Counting the levels of NeF¹⁸⁺ under −12.5 at R = 0.4

An electron in ℝ³ has H = −½Δ − 10/r_A − 9/r_B in atomic units, with A and B fixed 0.4 apart. How many states, not counting spin, lie below E = −12.5?

Intervals for energies are rounded outwards (lower ends down, upper ends up). The percentage comes from the printed numbers.

The united atom, of charge 19, has n < 19/5 there, or 1 + 4 + 9 = 14 states. The classical phase space holds 17.1. None of this is a proof.

With ξ = (r_A+r_B)/0.4, η = (r_B−r_A)/0.4 and axial angular momentum ±m, 2r_Ar_B(H + 12.5) splits into
X = −∂(ξ²−1)∂ + m²/(ξ²−1) + (ξ²−1) − 7.6ξ and Y = −∂(1−η²)∂ + m²/(1−η²) + (1−η²) − 0.4η.
Its positive prefactor keeps the number of negative directions, so each pair of eigenvalues with αᵢ + βⱼ < 0 is one level under −12.5, whose united-atom name has l = j+m and n = i+l+1. On Laguerre and Legendre series X and Y are diagonal plus squares. Dropping all squares gives αᵢ ≥ 2(2i+m+1) − m²/4 − 18.24 and βⱼ ≥ l(l+1) − 0.4. Keeping the squares among the first N and L coefficients raises these floors, and setting the other coefficients to zero gives ceilings. That brackets the number of levels at each m:
N | L | m=0 | m=1 | m=2 | m≥3 | states | time
0 | 0 | 0–14 | 0–8 | 0–3 | 0–1 | 0–38 | 1 ms
2 | 3 | 5–12 | 3–6 | 1 | 0 | 13–26 | 6 ms
3 | 5 | 7–9 | 3 | 1 | 0 | 15–17 | 8 ms
4 | 7 | 7 | 3 | 1 | 0 | 15 | 10 ms

Here are the eigenvalues, each certified to a unit in its last place, and the last β with which each α has a negative sum. All of them grow with m, so the first empty m ends the list.
m = 0: α = −11.9, −7.0, −1.9, 5.5, …; β = 0.6, 2.4, 6.5, 12.5, …. −11.9 pairs up to 6.5 (1sσ to 3dσ); −7.0 pairs up to 6.5 (2sσ to 4dσ); −1.9 pairs up to 0.6 (3sσ).
m = 1: α = −11.7, −5.6, 1.1, …; β = 2.8, 6.6, 12.5, …. −11.7 pairs up to 6.6 (2pπ, 3dπ); −5.6 pairs up to 2.8 (3pπ).
m = 2: α = −11.2, −4.1, …; β = 6.9, 12.7, …. −11.2 pairs up to 6.9 (3dδ).
m = 3: α = −10.5, …; β = 12.9, …. No sum is negative.
That makes exactly 7 + 2×(3 + 1) = 15 states.

Compared with the united atom, 4dσ has sunk below −12.5. As 15 > 14, merging the nuclei, which does bound the ground state from below, fails for excited ones. The last level in is 4dσ, in [−13.29, −13.28], and the first out is 4pσ, in [−11.91, −11.90]. Phase space was 14% too high.

At R = 0.8, X's last terms become 4(ξ²−1) − 15.2ξ, and Y's 4(1−η²) − 0.8η.
m = 0: α = −15.6, −9.5, −0.2, …; β = 2.2, 3.7, 8.1, 14.0, 22.0, …. −15.6 pairs up to 14.0 (1sσ to 4fσ); −9.5 pairs up to 8.1 (2sσ to 4dσ).
m = 1: α = −14.180, −5.827, 4.946, …; β = 5.069, 8.249, 14.168, 22.101, …. −14.180 pairs up to 14.168 (2pπ to 4fπ); −5.827 pairs up to 5.069 (3pπ).
m = 2: α = −12.3, −2.2, …; β = 9.4, 14.6, …. −12.3 pairs up to 9.4 (3dδ).
m = 3: α = −10.2, …; β = 15.5, …. No sum is negative.
That makes exactly 7 + 2×(4 + 1) = 17 states. From R = 0.4, the list gains 4fπ and 4fσ but loses 3sσ.

At R = 1.6, X's last terms become 16(ξ²−1) − 30.4ξ, and Y's 16(1−η²) − 1.6η.
m = 0: α = −25.8, −13.0, 4.1, …; β = 5.5, 8.3, 16.1, 20.4, 28.4, …. −25.8 pairs up to 20.4 (1sσ to 4fσ); −13.0 pairs up to 8.3 (2sσ, 3pσ).
m = 1: α = −20.7, −5.4, …; β = 12.4, 14.8, 21.4, …. −20.7 pairs up to 14.8 (2pπ, 3dπ).
m = 2: α = −15.2, …; β = 18.8, …. No sum is negative.
That makes exactly 6 + 2×(2) = 10 states. From R = 0.4, the list gains 4fσ but loses 3dδ, 3pπ, 3sσ and 4dσ.